Confining the equilibrium size of ¹Σ⁺ in two electrons on charges 3/2 and 5/4

Two electrons move in the continuum around fixed point charges: X(1) and X(2) are a distance R apart. In atomic units Ĥ = h₁ + h₂ + 1/r₁₂ + C/R, with h = −∇²/2 − (3/2)/r_X(1) − (5/4)/r_X(2). Here C/R is the centres' exact repulsion, so C is 1.875. The point group is C∞v, of whose rotations about the z axis only multiples of 45° are used to sort the states. E(R) is the lowest level in ¹Σ⁺ (totally symmetric). Where is its minimum?

Bounds are rounded outwards (lower ones down, upper ones up), and each chord's constant term comes from its rounded slope. Gaps and percentages come from the printed numbers, and the gaps are rounded up.

At each size, h is replaced by certified lower bounds on its levels, and 1/r₁₂ by the smaller (Q r₁₂ Q)⁻¹ on a set Q of orbital pairs. That is Bazley's lower bound on E, and it also gives a ρ below the next level. A normalized ψ of K correlated Gaussians gives the upper bound λ, with residual r = (Ĥ − λ)ψ. For a shift c that makes Ĥ + c positive, (Ĥ − E)(Ĥ − ρ)/(Ĥ + c) ≥ 0. This weighted form of Temple's inequality puts E within the gap μ(ρ + c)/(ρ − λ) of λ, for a certified μ ≥ ⟨r|(Ĥ + c)⁻¹|r⟩, rounded up far enough to cover the rounding of λ. An uncertified scan with a small basis locates the well and guides the choice of sizes. At R = 1.29, where ρ = −1.258 and c = 6.347:

K | λ | weighted gap
8 | −2.087 | 0.0327·5.089/0.829 ≤ 0.201
16 | −2.0995 | 0.00651·5.089/0.8415 ≤ 0.0394
32 | −2.10186 | 0.000859·5.089/0.84386 ≤ 0.00519
64 | −2.102187 | 7.88×10⁻⁵·5.089/0.844187 ≤ 0.000476
128 | −2.1022154 | 5.45×10⁻⁶·5.089/0.8442154 ≤ 0.0000329
256 | −2.10221728 | 5.85×10⁻⁷·5.089/0.84421728 ≤ 0.00000353

The well's lowest upper bound is U = −2.10221728, at R = 1.29. Other sizes, each with its own c, can do with fewer Gaussians where they lie well above that:

R | Bazley | ρ | K | λ | weighted gap | best lower bound L | seconds
0.65 | −1.7088 | −0.377 | 16 | −1.6594 | 0.00557·6.739/1.2824 ≤ 0.0293 | −1.6887 | 4.2
1.02 | −2.1063 | −1.050 | 32 | −2.06307 | 0.000849·5.512/1.01307 ≤ 0.00462 | −2.06769 | 4.1
1.19 | −2.1375 | −1.196 | 64 | −2.098243 | 8.02×10⁻⁵·5.229/0.902243 ≤ 0.000465 | −2.098708 | 5.9
1.25 | −2.1395 | −1.234 | 128 | −2.1016984 | 5.69×10⁻⁶·5.066/0.8676984 ≤ 0.0000333 | −2.1017317 | 13
1.274 | −2.1446 | −1.249 | 256 | −2.10216168 | 6.88×10⁻⁷·5.08/0.85316168 ≤ 0.00000410 | −2.10216578 | 35
1.281 | −2.1447 | −1.254 | 256 | −2.10220979 | 6.53×10⁻⁷·5.083/0.84820979 ≤ 0.00000392 | −2.10221371 | 28
1.29 | −2.1442 | −1.258 | 256 | −2.10221728 | 5.85×10⁻⁷·5.089/0.84421728 ≤ 0.00000353 | −2.10222081 | 33
1.292 | −2.1444 | −1.259 | 256 | −2.10221081 | 6.41×10⁻⁷·5.09/0.84321081 ≤ 0.00000387 | −2.10221468 | 31
1.298 | −2.1440 | −1.263 | 256 | −2.10217415 | 8.11×10⁻⁷·5.093/0.83917415 ≤ 0.00000493 | −2.10217908 | 33
1.318 | −2.1428 | −1.274 | 128 | −2.1018697 | 6.05×10⁻⁶·5.104/0.8278697 ≤ 0.0000373 | −2.1019070 | 12
1.38 | −2.1383 | −1.304 | 128 | −2.0993639 | 5.76×10⁻⁶·4.938/0.7953639 ≤ 0.0000358 | −2.0993997 | 12
1.55 | −2.1177 | −1.373 | 64 | −2.083765 | 9.78×10⁻⁵·4.818/0.710765 ≤ 0.000663 | −2.084428 | 7.2
2.1 | −2.0282 | −1.514 | 32 | −2.0045 | 0.00117·4.594/0.4905 ≤ 0.0110 | −2.0155 | 5.8
3.5 | −1.8954 | −1.654 | 8 | −1.877 | 0.0243·4.611/0.223 ≤ 0.503 | −1.8954 | 3.1
6.3 | −1.8881 | −1.615 | 8 | −1.8803 | 0.0120·4.888/0.2653 ≤ 0.2211 | −1.8881 | 4.0

Scaling lengths by R turns R²Ĥ into a kinetic energy plus R times a fixed potential, so R²E is concave and lies above its chords. Between sizes a and b, R²(E − U) is therefore at least its own chord less |U|(R − a)(b − R). Give each size with L > U the reach w = R√((L − U)/|U|), rounded down. By Cauchy–Schwarz, E stays above U between two sizes whose reaches add up to more than the step between them:

R | L − U | w | w + next w, against the step
0.65 | 0.41351728 | 0.288 | 0.418 > 0.37
1.02 | 0.03452728 | 0.13 | 0.1786 > 0.17
1.19 | 0.00350928 | 0.0486 | 0.0675 > 0.06
1.25 | 0.00048558 | 0.0189 | 0.0252 > 0.024
1.274 | 0.00005150 | 0.0063 | 0.00796 > 0.007
1.281 | 0.00000357 | 0.00166 | —
1.29 | −0.00000353 | no reach | —
1.292 | 0.00000260 | 0.00143 | 0.00696 > 0.006
1.298 | 0.00003820 | 0.00553 | 0.02153 > 0.02
1.318 | 0.00031028 | 0.016 | 0.0665 > 0.062
1.38 | 0.00281758 | 0.0505 | 0.1925 > 0.17
1.55 | 0.01778928 | 0.142 | 0.568 > 0.55
2.1 | 0.08671728 | 0.426 | 1.516 > 1.4
3.5 | 0.20681728 | 1.09 | 3.1 > 2.8
6.3 | 0.21411728 | 2.01 | —

For small R, uniting the centres and dropping the electrons' repulsion (1s², charge 11/4) gives E ≥ −7.5625 + 1.875/R, which is at least −1.32 up to R = 0.3. Its reach there is 0.182, and 0.47 > 0.35 joins it to R = 0.65. Over R ≤ 6.3, then, E is lowest between R = 1.281 and 1.292 (±0.43%), which proves a local minimum. The chords there, rounded down to R²E ≥ 3.47556881 − 5.40610424R and 3.49712936 − 5.42281784R, keep E above −2.1022432 and −2.1022209, so that minimum is in [−2.1022432, −2.10221728]. Reaching R = 6.3 from there costs at least 0.21411728. The minimum is between 0.19596728 and 0.1959932 below separated centres with one 1s electron on a charge 3/2 and one 1s electron on a charge 5/4 (−9/8 − 25/32 = −1.90625), a depth known to ±0.0066%. Bazley's bounds alone first exceed U at R = 0.65 and 2.1, going outwards.